Moment hierarchy for the spin-3/2 Heisenberg model on the anisotropic triangular lattice, J = (0.6, −1)

Spins 3/2 sit on the infinite anisotropic triangular lattice. Its 2D cell has one site (A), and A(0,1) is A shifted by (0,1) cells. Each cell's three bonds form two symmetry classes:
class 1, J₁ = 0.6: A–A(0,1), A–A(1,−1) (making a connected net)
class 2, J₂ = −1: A–A(1,0) (making chains)
H = Σ J Sᵢ·Sⱼ counts each bond once, with ħ = 1. Bound the ground-state energy per site, e.

Bounds and proved ranges are rounded outwards (lower ends down, upper ends up), and a tiny safety margin can shift even round values. Gaps and percentages come from the printed numbers.

Let c₁, c₂ be the means of ⟨S·S⟩ over each class. Then e = 1.2 c₁ − c₂. Adding angular momenta shows −c₂ ≥ −9/4 on a bond and 4c₁ ≥ −21/2 on a four-arm star (A, A(0,1), A(0,−1), A(1,−1), A(−1,1)). Multiplying by 1 and 0.3 and summing gives e ≥ −5.4000.

Any state bounds e from above. These repeat a unit along the given cell vectors, perhaps with commuting or disjoint gates on top, so that interval arithmetic can evaluate them on the infinite lattice.
optimized unit | repeated by | e ≤
two unentangled spins | (1,0) (1,−2) | −4.95 + 10⁻⁶
two spins with 6 commuting gates exp(−iθSᶻSᶻ), one a bond, in local axes | (1,0) (1,−2) | −5.1144
one 8-site cluster | (3,−2) (1,2) | −5.0530
one 8-site cluster joined by three 2-site gates | (3,−2) (1,2) | −5.0879

The matrix ⟨P†Q⟩ over any list of operators is positive semidefinite in every state. A ground state averaged over symmetries keeps its energy, so entries can be equated under translations and 4 point operations, and many vanish or coincide by spin symmetries and time reversal. Optimizing over the remaining entries, or moments, is a semidefinite program, whose dual certificate is verified in interval arithmetic. The list is centred on A, with 1 included, and reach is the sum of an operator's sites' distances from the centre, in bonds. For example, with A, A(0,1), A(1,0) as sites 0 to 2, the matrix's real part, summed over components, includes
P \ Q | S₀ | S₁ | S₂ | iS₀×S₁ | iS₀×S₂
S₀ | 15/4 | c₁ | c₂ | −c₁ | −c₂
S₁ | c₁ | 15/4 | c₁ | c₁ | 0
S₂ | c₂ | c₁ | 15/4 | 0 | c₂
iS₀×S₁ | −c₁ | c₁ | 0 | 225/16 − c₁ − ⟨(S₀·S₁)²⟩ | (15/4)c₁ − Re⟨(S₀·S₁)(S₀·S₂)⟩
iS₀×S₂ | −c₂ | 0 | c₂ | (15/4)c₁ − Re⟨(S₀·S₁)(S₀·S₂)⟩ | 225/16 − c₂ − ⟨(S₀·S₂)²⟩

rung | operators added (how many) | moments | e ≥ | relative gap to −5.1144 | uncertified c₁, c₂ | seconds
1 | Sᵢ to reach 1 (7) | 6 | −8.2501 | 61% | −3.75, 3.75 | <0.1
2 | Sᵢ to reach 4 (61) | 60 | −8.2501 | 61% | −3.75, 3.75 | <0.1
3 | Sᵢ·Sⱼ on bonds to reach 5 (72) | 188 | −8.2501 | 61% | −3.75, 3.75 | <0.1
4 | Sᵢ×Sⱼ on bonds to reach 6 (90) | 492 | −5.2333 | 2.3% | −2.51, 2.22 | 0.3
5 | rank-2 SᵢSⱼ on bonds to reach 5 (72) | 492 | −5.2333 | 2.3% | −2.51, 2.22 | 0.4
6 | products of spins two steps apart to reach 2 (63) | 998 | −5.1940 | 1.6% | −2.49, 2.21 | 1
7 | three-spin products to reach 2 (60) | 1369 | −5.1869 | 1.4% | −2.48, 2.21 | 2
8 | Sᵢ to reach 8 (217); Sᵢ·Sⱼ on bonds to reach 13 (420); Sᵢ×Sⱼ on bonds to reach 9 (210); rank-2 SᵢSⱼ on bonds to reach 13 (420); products of spins two steps apart to reach 3 (135) | 6995 | −5.1741 | 1.2% | −2.47, 2.20 | 150
Rank 2 is the symmetric traceless part of the tensor product, and pairs two steps apart get all three products. Three-spin products live on connected triples, as Sᵢ(Sⱼ·Sₖ) and Sᵢ·(Sⱼ×Sₖ). The levels of a bond require −c₂ ≥ −2.25, but rungs 1, 2 and 3 have −3.75, −3.75 and −3.75. Rung 4 has −2.22.

Starting from rung 7's −5.1869, each group of operators is either dropped or extended by one shell, and the extensions' gains were used to choose rung 8:
operators | e ≥ if dropped | next reach (how many) | moments | e ≥ if extended
Sᵢ | −5.2275 | 5 (91) | 1654 | −5.1822
Sᵢ·Sⱼ on bonds | −5.1900 | 6 (90) | 1437 | −5.1869
Sᵢ×Sⱼ on bonds | −5.2316 | 7 (132) | 1680 | −5.1823
rank-2 SᵢSⱼ on bonds | −5.1869 | 6 (90) | 1437 | −5.1869
products of spins two steps apart | −5.1947 | 3 (135) | 1692 | −5.1859
three-spin products | −5.1940 | 3 (156) | 2198 | −5.1849
Dropping Sᵢ×Sⱼ on bonds costs most, 0.0447 or 62% of that rung's gap.

Rung 8 raises the −5.4000 worked out above to −5.1741, with a separate certificate that isn't printed. So −5.1741 ≤ e ≤ −5.1144, which is 0.1644 to 0.2241 below the unentangled state's −4.95. Quantum Monte Carlo on 900 sites at temperature 1/20 gives an uncertified −5.1620 ± 0.0012, 20% of the way from the lower bound to the upper. Minimizing and maximizing a mean under rung 7 and e ≤ −5.1144 bounds it too.
symmetry-averaged mean | rung 8, uncertified | best trial state | proved range
c₁ | −2.475 | −2.428 | −2.513 to −2.388
c₂ | 2.204 | 2.201 | 2.099 to 2.248
S·S on A–A(1,1) (2 steps) | −2.209 | not run | −2.376 to −1.982
S·S on A–A(1,−2) (2 steps) | 2.163 | not run | ≥ 1.883
S·S on A–A(2,1) (3 steps) | −2.117 | not run | −2.368 to −1.695
S·S on A–A(1,2) (3 steps) | 2.098 | not run | 1.763 to 2.244
S·S on A–A(2,2) (4 steps) | 2.072 | not run | not run

At other values of the spin S, rung 7 and a state with commuting gates, its repeating unit and angles chosen afresh for each row, give these bounds, beside the rung's uncertified means, all divided by S²:
S | e/S² ≥ | e/S² ≤ | relative gap | c₁ | c₂ | S·S on A–A(1,1)
1/2 | −2.5520 | −2.4353 | 4.8% | −1.35 | 0.94 | −0.95
1 | −2.3632 | −2.3115 | 2.2% | −1.16 | 0.97 | −0.98
2 | −2.2777 | −2.2543 | 1.0% | −1.08 | 0.99 | −0.99
5/2 | −2.2615 | −2.2432 | 0.82% | −1.06 | 0.99 | −0.99
3 | −2.2509 | −2.2359 | 0.67% | −1.05 | 0.99 | −0.99